Linear HHeH³⁺ along a magnetic field of 4.7e7 T

Nuclei of charges 1, 2 and 1 are fixed on the z axis at −0.5, 0 and 0.5, at distances r₁, r₂ and r₃ from the electron. In atomic units the nonrelativistic electron has H = ½(p + A)² − 100 − 1/r₁ − 2/r₂ − 1/r₃, with A = 100(−y, x, 0), so B = 200, and the lowest Landau level is at 0. In the 3D continuum, enclose E, the second level with L_z = −1.

Bounds, including those on constants and percentages, are rounded outwards (lower ones down, upper ones up), as are the least and greatest depths. Gaps and percentages come from the printed numbers.

The Landau level n costs 200n. Let Vₙ(z) be the attraction's element between levels 0 and n. A unit charge at the origin has V₀ = 10·[(1 − 2ζ²)g + 2ζ]/2, with ζ = 10·|z| and g = √π exp(ζ²) erfc ζ. That peaks at ½√(100π) ≤ 8.87, where (Vₙ/V₀)² = 1/8, 3/64 and 25/1024 for n = 1, 2, 3, and falls as 1/|z| − 0.01/|z|³. On n ≥ 1, a computed matrix norm gives 1/r ≤ 0.73n√B, so the attraction uses at most 4·0.73/√200 ≤ 0.21 of those levels' cost. Completing the square on them puts E between the second levels of the 1D wells V₀ (of all the nuclei) and
  W = V₀ + Y/0.79,  Y = Σ Vₙχₙ over all n ≥ 1.
Freezing z gives χₙ = Vₙ/(200n), and Schur's test allows the smoothed χₙ = (200n + ½p_z²)⁻¹Vₙ. The table's Y is summed from unrounded Vₙ.
z | axial attraction | V₀ | V₁ | V₂ | frozen Y | smoothed Y
0 | ∞ | 21.6 | 6.36 | 3.8 | 0.27 | 0.20
0.25 | 13.3 | 11.9 | 0.814 | 0.13 | 0.0034 | 0.0043
0.5 | ∞ | 13.7 | 3.24 | 1.9 | 0.069 | 0.051
0.525 | 44.8 | 13.1 | 2.86 | 1.6 | 0.051 | 0.041
0.55 | 24.6 | 12.2 | 2.25 | 1.1 | 0.029 | 0.027
0.6 | 14.2 | 10.4 | 1.29 | 0.47 | 0.0090 | 0.010
0.7 | 8.69 | 7.79 | 0.463 | 0.092 | 0.0011 | 0.0014
1 | 4.67 | 4.57 | 0.0636 | 0.0032 | 2.0e-5 | 2.2e-5
2.5 | 1.63 | 1.63 | 0.00203 | 7.1e-6 | 2.1e-8 | 2.1e-8

The nodes of u″ = −q²u, q² = 2(depth + ε), count the levels below ε. Take ε = −8.13 with the frozen W's greatest depth in each step, and ε = −6.37 with V₀'s least. Start from u(0) = 0, by symmetry, and carry q and u′/u unrounded.
z | greatest | q | final u′/u | least | q | final u′/u
0 to 0.16 | 22 | 5.27 | 4.70 | 13.8 | 3.85 | 5.44
0.16 to 0.26 | 13.9 | 3.40 | 2.35 | 11.7 | 3.26 | 2.77
0.26 to 0.39 | 11.9 | 2.75 | 1.00 | 11.4 | 3.17 | 1.00
0.39 to 0.46 | 13.3 | 3.22 | 0.250 | 11.8 | 3.30 | 0.211
0.46 to 0.53 | 13.9 | 3.40 | −0.564 | 12.9 | 3.61 | −0.712
0.53 to 0.58 | 13.1 | 3.15 | −1.10 | 11 | 3.04 | −1.22
0.58 to 0.63 | 11.1 | 2.44 | −1.48 | 9.42 | 2.47 | −1.63
0.63 to 0.7 | 9.45 | 1.62 | −1.85 | 7.77 | 1.67 | −2.06
0.7 to 0.8 | 7.8 | 0.812i | −2.19 | 6.25 | 0.490i | −2.57
0.8 to 1 | 6.27 | 1.93i | −2.55 | 4.56 | 1.90i | −3.68
Beyond 1 the depths 4.58 and 0 add a node if u′/u < −2.66 and −3.57. With 0 and 1 nodes in z > 0, −8.13 ≤ E ≤ −6.37.

With fine steps, and χ₁ to χ_N smoothed and used in the trial f(z)(|0⟩ + Σχₙ|n⟩):
N | lower | upper | gap/binding | seconds
0 | −7.225 | −7.205 | 0.28% | 0.6
1 | −7.2236 | −7.2161 | 0.10% | 0.6
3 | −7.2234 | −7.2177 | 0.079% | 0.6
10 | −7.2233 | −7.2180 | 0.073% | 0.6
40 | −7.2233 | −7.2180 | 0.073% | 0.6
Relative gaps use the electron's binding energy at the best upper bound, 7.218, or about 196 eV. The adiabatic approximation, which keeps V₀ alone, has its level between −7.2062 and −7.2057. So the fine steps account for a gap of at most 0.0070%, and that approximation misses between 0.16% and 0.25% of the binding.

The adiabatic state has ⟨V₀⟩ ≈ 10.3 and √⟨z²⟩ ≈ 0.606 (uncertified), and rms distance from the axis √(4/200) ≈ 0.141.

At spacing R the nuclei repel with (9/2)/R:
R | E from | to | total from | to
0.125 | −6.046 | −6.037 | 29.954 | 29.963
0.25 | −6.807 | −6.799 | 11.193 | 11.201
0.375 | −7.217 | −7.209 | 4.783 | 4.791
0.5 | −7.224 | −7.218 | 1.776 | 1.782
0.75 | −6.716 | −6.711 | −0.716 | −0.711
1 | −6.102 | −6.098 | −1.602 | −1.598
2 | −4.670 | −4.667 | −2.420 | −2.417
These points don't bracket a minimum. A lone He⁺ with L_z = −1 has its lowest level between −8.232 and −8.223, below every total here.